The best order of 6 unequal inverse-square repellers in a linear harmonic trap

6 classical particles move on the x axis: 1 of kind A (charge q = 2, trap energy x²), 1 of kind B (charge q = 3, trap energy 1.5x²), 3 of kind C (charge q = 4, trap energy 2x²) and 1 of kind D (charge q = 9, trap energy 4.5x²). A pair at distance r adds qq′/r². Find the order in the ground state, and enclose its energy E₀.

Bounds, including the cost of other orders, are rounded outwards (lower ones down, upper ones up), and the closest rival's energy down and its slack up. Percentages come from the printed bounds.

Clusters first. Write each trap energy as kx²/2. The k total 26, so Lagrange's identity bounds the trap energy below by Σ_pairs kk′r²/52, and each pair can be minimized alone.
pair | number | energy | best r | minimum
AB | 1 | (3/26)r² + 6/r² | 2.685 | 1.6641
AC | 3 | (2/13)r² + 8/r² | 2.685 | 2.2188
AD | 1 | (9/26)r² + 18/r² | 2.685 | 4.9923
BC | 3 | (3/13)r² + 12/r² | 2.685 | 3.3282
BD | 1 | (27/52)r² + 27/r² | 2.685 | 7.4885
CC | 3 | (4/13)r² + 16/r² | 2.685 | 4.4376
CD | 3 | (9/13)r² + 36/r² | 2.685 | 9.9846
So E₀ ≥ 74.05. The sum of a triple's three such pair energies has the minimum (certified as below) ACB 8.518 (×3), ADB 15.701 (×1), ACC 10.535 (×3), ADC 19.210 (×3), BCC 13.449 (×3), BDC 23.728 (×3), CCC 16.305 (×1), CDC 28.197 (×3). Each pair lies in 4 triples, and dividing the total by 4 gives E₀ ≥ 85.72. The 15 clusters of 4, divided by 6, give 97.70. The 6 clusters of 5, divided by 4, give 107.68.

In a fixed order each pair energy is convex in x′ − x, so it lies above its tangent at trial positions, a constant force 2qq′/r³. The particles then decouple. With G the net force on one from the others, minimizing kx²/2 − Gx gives E ≥ E_trial − Σ (kx − G)²/(2k) for that whole order. Take ACCDCB at −3.88, −2.53, −1.18, 0.41, 2.09, 3.51. For each later particle, a row gives the distance, the pair energy and the force on that particle.
A₁ | 1.35, 4.3896, 6.503 | 2.7, 1.0974, 0.813 | 4.29, 0.978, 0.456 | 5.97, 0.2245, 0.075 | 7.39, 0.1099, 0.03
C₂ | 1.35, 8.7791, 13.006 | 2.94, 4.1649, 2.833 | 4.62, 0.7496, 0.325 | 6.04, 0.3289, 0.109
C₃ | 1.59, 14.2399, 17.912 | 3.27, 1.4963, 0.915 | 4.69, 0.5456, 0.233
D₄ | 1.68, 12.7551, 15.185 | 3.1, 2.8096, 1.813
C₅ | 1.42, 5.9512, 8.382
particle | G | kx | slack
A₁ | −7.877 | −7.76 | 0.0034
C₂ | −9.77 | −10.12 | 0.015
C₃ | −5.241 | −4.72 | 0.034
D₄ | 4.203 | 3.69 | 0.015
C₅ | 8.118 | 8.36 | 0.0073
B₆ | 10.567 | 10.53 | 0.00023
The rows' pair energies sum to 6.7994 + 14.0225 + 16.2818 + 15.5647 + 5.9512, and the trap adds 58.6138. The minimum for ACCDCB is therefore in [117.158, 117.234].

trial for ACCDCB | lower | upper | gap/E₀
equal spacing 1.5 from −4.05, matched to the equilibrium | 98 | 119 | 18%
equilibrium rounded to 0.1 | 116.1 | 117.3 | 1.0%
equilibrium rounded to 0.01 | 117.158 | 117.234 | 0.065%
equilibrium rounded to 0.001 | 117.230037 | 117.230134 | 8.3×10⁻⁵%
Measured from the final upper bound, the cluster bounds leave 37%, 27%, 17% and 8.1%.

The closest rival, ACDCCB, taken at −3.78, −2.4, −0.68, 0.9, 2.21, 3.61, has the unbalanced forces 0.003, 0.211, −0.443, 0.26, 0.032, −0.054, so it can't go below its energy less its slack, 117.598 − 0.026 = 117.572. Certifying all 60 orders (up to reflection) at their equilibria, in interval arithmetic, took 0.09 s. The table has the lowest 14 and the highest two.
rank | order | spacings | E, at least
1 | ACCDCB | 1.36, 1.34, 1.60, 1.67, 1.42 | 117.230126
2 | ACDCCB | 1.38, 1.71, 1.59, 1.31, 1.40 | 117.596
3 | ABCDCC | 1.24, 1.27, 1.61, 1.64, 1.46 | 117.839
4 | ACCDBC | 1.36, 1.34, 1.60, 1.55, 1.35 | 118.227
5 | ACBDCC | 1.35, 1.24, 1.49, 1.64, 1.46 | 118.37
6 | ABDCCC | 1.27, 1.63, 1.58, 1.28, 1.44 | 118.72
7 | ACDCBC | 1.38, 1.71, 1.58, 1.20, 1.32 | 118.77
8 | BACDCC | 1.15, 1.13, 1.60, 1.64, 1.46 | 118.91
9 | ACDBCC | 1.38, 1.71, 1.47, 1.19, 1.43 | 119.10
10 | BCDCAC | 1.42, 1.67, 1.58, 1.10, 1.19 | 119.37
11 | BCCDAC | 1.40, 1.31, 1.58, 1.44, 1.22 | 119.38
12 | BCADCC | 1.39, 1.09, 1.35, 1.64, 1.46 | 119.60
13 | BADCCC | 1.18, 1.47, 1.57, 1.28, 1.44 | 119.62
14 | ACCCDB | 1.35, 1.32, 1.25, 1.58, 1.82 | 119.91
59 | CCABCD | 1.40, 1.02, 0.91, 1.11, 1.60 | 130.06
60 | CCBACD | 1.40, 1.14, 0.91, 0.99, 1.59 | 130.18
The first equilibrium's energy is at most 117.230127. So 117.230126 ≤ E₀ ≤ 117.230127, and the ground state is ACCDCB. Any inequivalent order costs at least 0.36 more, about 0.31% of E₀.